15 particles with the Yukawa repulsion exp(−2r)/r in a periodic 3D cell

15 identical classical particles lie in a periodic cell of volume 15, which is a right prism over a 60° rhombus, with c/a = √(8/3). They and their images interact by v(r) = exp(−2r)/r. Enclose e₀, the least value of the energy per particle e.

Bounds are rounded outwards (lower ones down, upper ones up). Gaps come from the printed bounds.

The edges are 2.197, 2.197, 3.588, and the wave exp(2πik·x) with indices (n₁ n₂ n₃) has k² = q/115.859, where q = 32n₁² + 32n₂² + 9n₃² − 32n₁n₂. Take Ewald's split v = s + w with s = ∫ exp(−τr²) exp(−1/τ) dτ/√(πτ) over τ > π, and let a hat denote the Fourier transform. Then e = b + ½ Σ s(r) + ½ Σ m ŵ(k). The first sum is over a particle's partners and images, averaged over particles, and the second over k ≠ 0, with m = |Σ exp(2πik·x)|²/225. The constant is b = [ŵ(0) − w(0)]/2 = 0.84012. Both sums are nonnegative, so e₀ ≥ 0.8401.

A Bravais lattice fits if its reciprocal basis has integer indices with determinant ±15. The best found are:
basis | q | first three r (partners) | ½ Σ s | ½ Σ m ŵ | e, at most
(1 0 3) (1 2 −2) (1 −1 −2) | 113, 132, 132 | 0.946 (2), 1.053 (2), 1.135 (2) | 0.0274 | 0.0256 | 0.8932
(1 2 1) (2 1 −2) (1 −1 2) | 105, 132, 132 | 0.983 (4), 1.135 (2), 1.269 (6) | 0.0276 | 0.0266 | 0.8944
(1 −1 0) (2 2 1) (1 0 4) | 96, 137, 176 | 0.99 (2), 1.043 (2), 1.046 (2) | 0.0269 | 0.0280 | 0.8951
(1 −1 −1) (1 0 3) (2 2 −1) | 105, 113, 137 | 0.923 (2), 1.032 (2), 1.073 (2) | 0.03146 | 0.02969 | 0.9013
The best of 304 numerical descents is lower by 0.0065. A particle's nearest partners average 0.8 at 0.97, 0.8 at 1.02, 0.4 at 1.07, 0.4 at 1.09, 2.8 at 1.11 and 2 at 1.12–1.13, and its verified energy gives e₀ ≤ 0.8867.

Following Delsarte and Yudin, move a function g(x) = Σ g_k cos(2πk·x)/15 from the first sum to the second. Both stay nonnegative if g lies below s summed over images and g_k ≥ −ŵ(k), and the bound rises by [g₀ − g(0)]/2. Linear programs find g, and Taylor bounds on boxes prove the inequality. Gaps are relative to the 0.0466 between b and the upper bound. Unused waves have g_k = 0, so their ½ Σ m ŵ is dropped, which is listed for the best trial on the same scale. The relaxed (dual) optimum can give an unused wave an impossible m ≤ −0.002, and the first with k² < 5.5 is named.
q up to | waves | lower bound | gap | dropped | violated | seconds
41 | 22 | 0.8514 | 76% | 48% | m(1 1 2) = −0.24 | 0.2
81 | 36 | 0.8581 | 61% | 45% | m(2 1 1) = −0.25 | 0.3
137 | 96 | 0.8685 | 39% | 19% | m(2 2 3) = −0.14 | 0.8
272 | 244 | 0.8794 | 16% | under 0.1% | m(3 3 1) = −0.14 | 0.7
420 | 426 | 0.8798 | 15% | under 0.1% | m(4 2 3) = −0.017 | 1.6
560 | 686 | 0.8798 | 15% | under 0.1% | m(4 4 3) = −0.077 | 1.3
So 0.8798 ≤ e₀ ≤ 0.8867.

Some waves of the best certificate, with m averaged over those related by symmetry (uncertified; 0 means zero within the solvers' tolerance):
indices | number | q | k | ŵ | ŵ + g_k | m, relaxed | m, trial
(0 0 1) | 2 | 9 | 0.279 | 1.01 | 1.05 | 0 | 0.00036
(1 1 0) | 6 | 32 | 0.526 | 0.258 | 0.261 | 0 | 0.0003
(0 0 2) | 2 | 36 | 0.557 | 0.212 | 0.212 | 0 | 0.0034
(1 1 1) | 12 | 41 | 0.595 | 0.167 | 0.166 | 0 | 0.0001
(1 1 2) | 12 | 68 | 0.766 | 0.0532 | 0.0433 | 0 | 6×10⁻⁶
(0 0 3) | 2 | 81 | 0.836 | 0.0322 | 0.0202 | 0 | 0.044
(2 1 0) | 6 | 96 | 0.910 | 0.0184 | 0.00920 | 0 | 0.018
(2 1 1) | 12 | 105 | 0.952 | 0.0133 | 0.00521 | 0 | 0.029
(1 1 3) | 12 | 113 | 0.988 | 0.0100 | 0.0022 | 0 | 0.00065
(2 2 0) | 6 | 128 | 1.051 | 0.00597 | 0 | 0.096 | 0.18
(2 1 2) | 12 | 132 | 1.067 | 0.00521 | 0 | 0.20 | 0.11
(2 2 1) | 12 | 137 | 1.087 | 0.00439 | 0 | 0.14 | 0.076
(0 0 4) | 2 | 144 | 1.115 | 0.00347 | 0 | 0.66 | 0.93
(2 2 2) | 12 | 164 | 1.190 | 0.00179 | 0 | 0.38 | 0.48
(1 1 4) | 12 | 176 | 1.233 | 0.00121 | 0 | 0.11 | 0.00047
(2 1 3) | 12 | 177 | 1.236 | 0.00117 | 0 | 0.11 | 0.040
Over all waves, and from unrounded values, the trial's ½ Σ (ŵ + g_k) m is 64% of the gap, with 13% from (2 1 1), and its pairs' s − g is the rest.

The infinite fcc crystal has e = 0.8802. That lies within the enclosure, so no frustration is proved.